The low levels of LiH₉¹¹⁺ as an octagonal umbrella

Nucleus 1 (charge 1) is at (0,0,0); nuclei 2–9 (charge 1) are at height z = −0.4, 1.3 from the z axis, at azimuths 0°, 45°, …, 315°; nucleus 10 (charge 3) is at (0,0,0.6). They are held fixed. An electron in ℝ³, at distances r₁, …, r₁₀ from them, has H = −½Δ − 1/r₁ − … − 1/r₉ − 3/r₁₀ in atomic units. Which levels lie below −5.12, and in what order?

Bounds are rounded outwards (lower ones down, upper ones up). Gaps come from the printed bounds, as does the estimate's percentage error, which is rounded down.

The point group C₈v makes the sites within {2–9} equivalent. Its 7 symmetry sectors are named here by a function that belongs to each, about the centroid, (s) being the invariant one and φ the azimuth; (x,y), (xy) and (cos 3φ) are 2-fold. The second level of (s) is called 2(s). One s orbital on each of the 10 sites spans 3×(s), (x,y), (xy), (cos 3φ) and (cos 4φ), and the 30 p orbitals span 4×(s), 5×(x,y), 3×(xy), 3×(cos 3φ), 2×(cos 4φ), (sin 4φ) and (sin 8φ).

Charge 3 alone has shells at −9/2, −9/8 and −1/2, and the others add −6.54 at its site. First-order perturbation theory within each shell is uncertified, and its states needn't resemble the true ones. Matched to each sector's levels by rank, it puts 1(s) near −10.92, 2(s) near −7.138, 1(x,y) near −6.100, 3(s) near −4.867, 2(x,y) near −3.528, 4(s) near −3.494 and 1(xy) near −3.402.

By Birman–Schwinger, the levels below −(3.2)²/2 are as many as the eigenvalues above 3.2 of Σ ZᵢPᵢₙ/n, where Zᵢ is site i's charge and Pᵢₙ projects on its shell n of Sturmians (hydrogen orbitals with exponent 3.2) in the inner product of −½Δ + 5.12. Past shell N, replacing 1/n by 0 can only lower that count, and by 1/(N+1) only raise it. The larger count is finite once 12/(N+1) < 3.2, from N = 3 on. Interval arithmetic gives these numbers of levels in each sector, and of states in all:
N | (s) | (x,y) | (xy) | others | states | time
2 | ≥1 | ≥0 | ≥0 | ≥0 | ≥1 | 30 ms
3 | 2–9 | 0–6 | 0–4 | 0–7 | 2–40 | 80 ms
4 | 2–5 | 1–2 | 0–1 | 0–1 | 4–13 | 80 ms
6 | 4 | 2 | 1 | 0 | 10 | 0.2 s
So exactly 10 states, not counting spin, lie below −5.12.

Moving the exponent from 3.2 until a count changes encloses each level E.
level | N=4 (0.3 s) | N=8 (0.7 s) | N=13 (8.4 s) | functions | last gap/(−E)
1(s) | [−12.7, −9.2] | [−11.38, −11.02] | [−11.273, −11.180] | 667 | 0.8%
2(s) | [−8.8, −6.5] | [−8.21, −8.02] | [−8.152, −8.103] | 667 | 0.6%
3(s) | [−6.84, −4.57] | [−6.281, −6.211] | [−6.2660, −6.2559] | 667 | 0.2%
4(s) | [−6.36, −3.86] | [−5.52, −5.36] | [−5.462, −5.428] | 667 | 0.6%
1(x,y) | [−7.79, −6.14] | [−7.541, −7.509] | [−7.5334, −7.5275] | 1037 | 0.08%
2(x,y) | [−6.17, −3.70] | [−5.571, −5.501] | [−5.5570, −5.5481] | 1037 | 0.2%
1(xy) | [−6.49, −4.06] | [−5.995, −5.930] | [−5.9806, −5.9708] | 1019 | 0.2%
Of 14 pairs of levels in different sectors, these columns order 5, 13 and 14. N = 13 proves 1(s) < 2(s) < 1(x,y) < 3(s) < 1(xy) < 2(x,y) < 4(s).

The first excitation, to 2(s), costs between 3.02 and 3.17. The first-order estimate wrongly puts 2(x,y) below 1(xy) and 4(s) below 1(xy). The estimate −3.402 for 1(xy) is at least 43% too high.

With all lengths times 2, N = 13 gives 1(s) in [−8.00, −7.56], 2(s) in [−5.227, −5.136], 1(x,y) in [−4.485, −4.473], 3(s) in [−4.227, −4.198], 1(xy) in [−3.886, −3.866], 2(x,y) in [−3.931, −3.900] and 4(s) in [−3.84, −3.71]. So on the way 1(xy) crosses 2(x,y).